Temple's bound for an excited level of H₆⁵⁺ as a piece of the face-centred cubic lattice

Nuclei 1–6, each of charge 1, are fixed at (0,0,0), (0,2,0), (1,1,0), (2,1,1), (3,0,1) and (3,2,1), in units of 4/√2. An electron in ℝ³, at distances r₁, …, r₆ from them, has H = −½Δ − 1/r₁ − … − 1/r₆ in atomic units. We enclose the lowest level E that transforms like y under C₂h, about the centroid, from a trial function's mean ⟨H⟩ and variance σ².

Bounds are rounded outwards (lower ones down, upper ones up), and gaps come from the printed numbers. Each basis's ⟨H⟩ and Eckart's numerator are rounded up, and ρ and Eckart's denominator down.

The point group C₂h makes the sites within {1,2,5,6} and {3,4} equivalent. The distances, which the sums use unrounded, are
site | to 1 | to 2 | to 3 | to 4 | to 5 | to 6 | others' charge/distance, summed
1 | 0 | 5.66 | 4 | 6.93 | 8.94 | 10.6 | 0.777
3 | 4 | 4 | 0 | 4 | 6.93 | 6.93 | 1.04

All trial functions below have E's symmetry. If ρ is at most the next level of that symmetry, then ⟨(H−E)(H−ρ)⟩ ≥ 0, so E ≥ ⟨H⟩ − σ²/(ρ − ⟨H⟩) once ⟨H⟩ < ρ. Birman–Schwinger with N Sturmian shells on each of the 6 sites and a bounded tail certifies these floors under the first three such levels:
N | lowest | second | third | time
2 | −3.56 | −2.37 | −2.35 | 10 ms
4 | −2.01 | −1.29 | −1.15 | 10 ms
6 | −1.55 | −1.11 | −0.870 | 30 ms
8 | −1.39 | −1.07 | −0.806 | 80 ms
12 | −1.32 | −1.05 | −0.790 | 1.1 s
14 | −1.302 | −1.041 | −0.7891 | 3.2 s
So take ρ = −1.05.

As a first trial function u, add up
2e^(−0.08rᵢ²) + 10e^(−0.4rᵢ²) + 8e^(−2.5rᵢ²) for i = 1,5, and its negative for i = 2,6.
With T = −½Δ and V = T − H, normalized u has ⟨T⟩ = 0.512, ⟨V⟩ = 1.762, ‖Tu‖² = 0.846, 2⟨Tu,Vu⟩ = 3.020 and ⟨V²⟩ = 3.994. So ⟨H⟩ is in [−1.250, −1.249] and σ² = ‖Hu‖² − ⟨H⟩² ≈ 0.846 − 3.020 + 3.994 − 1.562, from unrounded integrals, is at most 0.259, which gives E ≥ −1.250 − 0.259/0.199 ≥ −2.56.

Now give each site Gaussians with exponents 0.008×2.5ʲ, j = 0–32 for s, 0–16 for p, 0–7 for d and 2–5 for f, and keep their combinations of that symmetry; the interval integrals take 7.7 s. Temple uses the Ritz vector, and Lehmann's bound is Temple's maximized over the basis, which grows in j or in angular momentum, whichever gives the smaller σ². The split is the percentage of σ² within 0.12 of a site, from 0.12 to 1.2, and beyond 1.2 (uncertified).
basis | size | ⟨H⟩ | σ² ≤ | split | Temple | Lehmann | its gap/(−E)
s, j≤4 | 5 | −1.201 | 0.285 | 35/53/12 | −3.09 | −2.81 | 125%
sp, j≤4 | 25 | −1.238 | 0.218 | 36/54/10 | −2.40 | −1.57 | 26%
sp, j≤7 | 40 | −1.283 | 0.184 | 85/14/1 | −2.08 | −1.48 | 15%
sp, j≤11 | 60 | −1.2855 | 0.0389 | 96/1/3 | −1.451 | −1.382 | 7.5%
sp, j≤16 | 85 | −1.2855 | 0.00532 | 73/4/23 | −1.309 | −1.307 | 1.7%
sp, j≤21 | 90 | −1.28550 | 0.00186 | 24/10/66 | −1.2934 | −1.2923 | 0.53%
spd, j≤21 | 146 | −1.28659 | 0.000473 | 85/3/12 | −1.2886 | −1.2885 | 0.15%
spd, j≤26 | 151 | −1.286592 | 0.000115 | 39/13/48 | −1.28708 | −1.28700 | 0.032%
spdf, j≤26 | 191 | −1.286609 | 5.41×10⁻⁵ | 75/6/19 | −1.28684 | −1.28682 | 0.016%
spdf, j≤32 | 197 | −1.2866092 | 1.70×10⁻⁵ | 21/17/62 | −1.286682 | −1.286663 | 0.0042%
In the last row Temple's bound is 1.70×10⁻⁵/0.237 ≈ 7.2×10⁻⁵ under ⟨H⟩, and beats the Sturmian floor −1.302.

Raising the top exponent from 191 to 18626 divides σ² by 7.3 and lifts Temple's bound by 0.14, while the unrounded ⟨H⟩ moves by 8×10⁻⁶. In the row sp, j≤7, Lehmann's vector cuts Temple's error, measured from −1.2866092, 4.1-fold although only 37% of it is the wanted state; 61% is the last row's second Ritz state, at −1.04.

Leaving out some of the 197 functions moves the two unrounded bounds as follows:
left out | ⟨H⟩ rises by | Lehmann falls by
j>11 | 7.4×10⁻⁶ | 0.049
exponents up to 0.02 | 2.6×10⁻⁷ | 1.9×10⁻⁶
p | 0.0028 | 0.0086
d | 0.00081 | 0.0032
f | 1.6×10⁻⁵ | 0.00017
those on {1,2,5,6} | 0.10 | 0.12
those on {3,4} | 0.0011 | 0.0023

The second level's floor from N = 4, −1.29, is under E itself and can't serve as ρ. With ρ = −1.11 from N = 6, Temple's last gap would be 9.6×10⁻⁵ in place of 7.2×10⁻⁵. Lehmann's method with two levels under ρ = −0.79 gives E ≥ −1.286635. Its floor for the second level of this symmetry, with the second Ritz value, puts that level in [−1.03557, −1.03542], which is [0.25103, 0.25122] above E. By Eckart's inequality, at most (⟨H⟩ − E)/(ρ − E) ≤ 2.6×10⁻⁵/0.236 ≤ 0.00012 of the last Ritz vector's squared norm lies outside the true state. Altogether −1.286635 ≤ E ≤ −1.2866092.